A particle in a floor plan of 14 rectangles

· · A · ·
B C D E F
· G H I J
K L M N ·

The columns are 2, 1, 1, 2 and 1 wide, and the rows, from the top, 4, 1, 2 and 1 high. Bound the lowest eigenvalue λ of the continuum −∇² in the lettered region, with ψ = 0 on its walls. Is the five-point finite-difference eigenvalue a bound here?

Bounds are rounded outwards (lower ones down, upper ones up). Gaps and percentages come from the printed bounds.

Enlarging the region lowers λ, so the enclosing 7×8 box gives λ ≥ π²(1/49 + 1/64) ≥ 0.3556. Rounding it into a disc of the same area 27 also lowers it (Faber–Krahn), so λ ≥ 2.4048²π/27 ≥ 0.6728. Along a wall-to-wall chord of length ℓ, the kinetic energy is at least π²/ℓ² per unit probability. Summed over the axis-parallel chords through a point, 1/ℓ² is 1/64 + 1/49 = 113/3136 in D; 1/64 + 1/36 = 25/576 in M; 1/64 + 1/25 = 89/1600 in H; 1/49 + 1/16 = 65/784 in C and E; 1/36 + 1/16 = 13/144 in L and N; 1/25 + 1/16 = 41/400 in G and I; and no less in A, B, F, J and K. So λ ≥ 113π²/3136 ≥ 0.3556.

The inscribed 4×4 rectangle CDEGHILMN gives λ ≤ π²/8 ≤ 1.234. A better trial state mixes the normalized ground states of two rectangles, each extended by zero: u₁ on CDEGHILMN (4×4, level 1.234) and u₂ on CDEFGHIJ (5×3, level 1.492). Where they overlap, (∫uᵢuⱼ, ∫∇uᵢ·∇uⱼ) is (0.828, 0.839) for u₁u₂. These are rounded to the safe side, and ψ = 5u₁ + 2u₂ has ∫ψ² ≥ 45.56 and ∫|∇ψ|² ≤ 53.598, so λ ≤ 1.177.

Hersch's method gives each shared edge its own number p, and adds p∫ψ² over that edge to the energy on one side and −p∫ψ² on the other, which changes nothing in total. Each rectangle then separates into intervals with these Robin coefficients at their ends (∞ at walls), and λ is at least the lowest rectangle's level. The table gives each interval's two coefficients and its ground state, with rounded constants and coordinates measured within the rectangle, and adds up the exact levels, each rounded down.

rectangle | x ends: ground state | y ends: ground state | level ≥
A | (∞, ∞): sin(πx) | (−2.97, ∞): sinh(2.97(4−y)) | 9.869 − 8.821 = 1.048
B | (∞, −2.97): sinh(2.97x) | (∞, ∞): sin(πy) | −8.821 + 9.869 = 1.048
C | (2.97, −0.95): sinh(0.696x + 0.24) | (−0.43, ∞): sin(1.24(1−y)) | −0.486 + 1.527 = 1.041
D | (0.95, 0.06): cos(0.887x − 0.82) | (−0.64, 2.97): sin(0.490(1−y) + 0.16) | 0.787 + 0.239 = 1.026
E | (−0.06, 0.74): sin(0.447(2−x) + 0.54) | (−0.71, ∞): sin(0.906(1−y)) | 0.199 + 0.821 = 1.020
F | (−0.74, ∞): sin(0.861(1−x)) | (−0.9, ∞): sin(0.542(1−y)) | 0.740 + 0.294 = 1.034
G | (∞, −0.79): sin(0.777x) | (0.59, 0.43): cos(0.656y − 0.73) | 0.604 + 0.430 = 1.034
H | (0.79, −0.12): cos(0.684x − 0.86) | (0.76, 0.64): cos(0.750y − 0.79) | 0.467 + 0.561 = 1.028
I | (0.12, 1.08): sin(0.620(2−x) + 0.52) | (0.93, 0.71): cos(0.796y − 0.86) | 0.384 + 0.633 = 1.017
J | (−1.08, ∞): sinh(0.494(1−x)) | (∞, 0.9): sin(1.12y) | −0.244 + 1.261 = 1.017
K | (∞, −2.97): sinh(2.97x) | (∞, ∞): sin(πy) | −8.821 + 9.869 = 1.048
L | (2.97, −0.79): sinh(0.311x + 0.11) | (∞, −0.59): sin(1.06y) | −0.097 + 1.133 = 1.036
M | (0.79, −0.22): cos(0.576x − 0.94) | (∞, −0.76): sin(0.828y) | 0.331 + 0.686 = 1.017
N | (0.22, ∞): sin(0.905(2−x)) | (∞, −0.93): sin(0.455y) | 0.818 + 0.207 = 1.025

Hence λ ≥ 1.017, set by I, J and M. Subdividing tightens this. Each row below uses the optimal p on its grid for the lower bound, and Rayleigh–Ritz with piecewise biquadratic functions for the upper one. Graded parts grow as 1:3:5:… from both ends.

parts per side | numbers p | functions | lower | upper | gap/upper | time
1 | 18 | 37 | 1.022 | 1.068 | 4.3% | 9 ms
2 equal | 92 | 185 | 1.033 | 1.059 | 2.5% | 20 ms
4 equal | 408 | 817 | 1.042 | 1.056 | 1.3% | 70 ms
8 equal | 1712 | 3425 | 1.0482 | 1.0542 | 0.57% | 0.2 s
8 graded | 1712 | 3425 | 1.0508 | 1.0536 | 0.27% | 0.3 s
16 graded | 7008 | 14017 | 1.05262 | 1.05340 | 0.074% | 1.1 s

The certificate's 1.017 closes 90% of the gap between Faber–Krahn's 0.6728 and the upper bound 1.05340.

On a box, the five-point Laplacian always underestimates λ. On this region it gives, in floating point:

spacing | inner points | eigenvalue | verdict
1/2 | 75 | 1.06374 | too high
1/3 | 193 | 1.06182 | too high
1/4 | 365 | 1.06000 | too high
1/6 | 871 | 1.05777 | too high
1/8 | 1593 | 1.05656 | too high
1/12 | 3685 | 1.05535 | too high
1/16 | 6641 | 1.05477 | too high

So it is not a lower bound here.